Entropy of the five-colouring problem on the Lieb lattice

The infinite Lieb lattice has sites A, B and C in each cell (x,y). The bonds are A–B, A–B(−1,0), A–C, A–C(0,−1) and their translates, where a bare letter means cell 0. Each site has one of the colours a, b, c, d, e, and δᵢⱼ is 1 for equal colours and 0 otherwise. The Boltzmann weight has a factor (1 − δᵢⱼ) for each bond. Z sums these weights on a box of N sites with free boundaries. Bound p = lim (ln Z)/N, the entropy per site.

Bounds are rounded outwards (lower ones down, upper ones up). Gaps and percentages come from the printed numbers.

Give the states a, b, c, d, e independent probabilities (1/2, 0, 0, 0, 1/2) on A; (0, 1/3, 1/3, 1/3, 0) on B and C, which breaks no exclusion. No state has an entropy above p, so p ≥ 0.9634.

Order the sites by y, then x, then letter, and write the weight as a product of one factor W per site, which depends on that site and on a few earlier ones, its shield. Summing over the last site turns its W into a number R(shield), and so on backwards, so each site multiplies Z by between min R and max R. Moving a positive factor from some sites in one W to their translates in another leaves p unchanged, and can make R more even. Each site is numbered 0, and its shield 1, 2, … is the first k of its list, but always includes those before the semicolon, with which it interacts.
A: B(−1,0), C(0,−1); C(1,−1), C(−1,0), C(2,−1), C(−2,0), C(3,−1)
B: A; C(1,−1), C(2,−1), C(3,−1), C(−1,0), C(4,−1), C(−2,0)
C: A; C(−1,0), C(−2,0), B, C(1,−1), C(2,−1), C(−3,0)
Shield states are listed up to permuting the colours. States that break an exclusion within the shield cannot occur, and are left out.

With nothing moved, only the sites that interact with site 0 matter.
A: W = (1 − δ₀₁)(1 − δ₀₂), so R(aa) = 4, R(ab) = 3.
B: W = (1 − δ₀₁), and R = 4 always.
C: W = (1 − δ₀₁), and R = 4 always.
Hence 3 × 4 × 4 ≤ e^(3p) ≤ 4 × 4 × 4, and 1.290 ≤ p ≤ 1.387.

At k = 2, move factors from 1,2 of A to 0,2 of B.
A: W = (1 − δ₀₁)(1 − δ₀₂) · (3/4)^δ₁₂, and R = 4×3/4 = 3 always.
B: W = (1 − δ₀₁) · (4/3)^δ₀₂, so R(aa) = 4, R(ab) = 4/3 + 3 = 13/3.
C: W = (1 − δ₀₁), and R = 4 always.
Hence 3 × 4 × 4 ≤ e^(3p) ≤ 3 × 13/3 × 4, and 1.290 ≤ p ≤ 1.318.

At k = 3, move factors from 1,2 of A to 0,2 of B; 1,3 of A to 0,3 of B; 2,3 of A to 2,0 of C and 1,2 of B to 0,3 of A.
A: W = (1 − δ₀₁)(1 − δ₀₂) · (49/65)^δ₁₂ · (66/67)^(δ₁₃ + δ₂₃) · (49/53)^δ₀₃, so R(aaa) = 4×0.7315 = 2.9260, R(aab) = 0.69695 + 3×0.75385 = 2.9585, R(aba) = R(abb) = 3×0.98507 ≈ 2.9552, R(abc) = 0.9245 + 2 = 2.9245.
B: W = (1 − δ₀₁) · (65/49)^δ₀₂ · (67/66)^δ₀₃ · (53/49)^δ₁₂, so R(aaa) = R(aba) = 4×1.08163 ≈ 4.3265, R(aab) = 1.09802 + 3×1.08163 ≈ 4.3429, R(abb) = 1.3466 + 3 = 4.3466, R(abc) = 1.3265 + 1.0152 + 2 = 4.3417.
C: W = (1 − δ₀₁) · (67/66)^δ₀₂, so R(aaa) = R(aab) = 4, R(aba) = R(abb) = R(abc) = 67/66 + 3 = 265/66.
Hence, rounding outwards, 2.9245 × 4.3265 × 4 ≤ e^(3p) ≤ 2.9585 × 4.3467 × 265/66, and 1.3080 ≤ p ≤ 1.3148.

Next, arbitrary moved factors are optimized for each side separately, the lower one by a local search. The upper bound is then the Markov entropy decomposition, which replaces the entropy per site by that of a site given its shield. Gaps are relative to Δ ≈ 1.31, the midpoint of the best bounds.
k | shield states | p ≥ | p ≤ | gap/Δ | time
1 | 4 | 1.290 | 1.387 | 7.4% | 0.1 s
2 | 6 | 1.291 | 1.318 | 2.1% | 0.1 s
3 | 15 | 1.3095 | 1.3127 | 0.24% | 0.2 s
4 | 40 | 1.3106 | 1.3127 | 0.16% | 0.3 s
5 | 141 | 1.31178 | 1.31201 | 0.018% | 0.6 s
6 | 554 | 1.31185 | 1.31197 | 0.0092% | 6 s
7 | 2,363 | 1.311923 | 1.311940 | 0.0013% | 2 s

Adding C(2,−1) for A, C(−1,0) for B and C(1,−1) for C at k = 5 divides the gap by 9.1, while adding C(−1,0) for A, C(3,−1) for B and B for C at k = 4 removes 34% of it. The Bethe approximation, 1.311913, lies 0.00076% of Δ below the best lower bound. At k = 6, the upper bound is 1.387 with nothing moved, no better with one-site factors, 1.31272 with pairs, 1.31201 with triples and 1.31197 with four-site factors, as with all factors.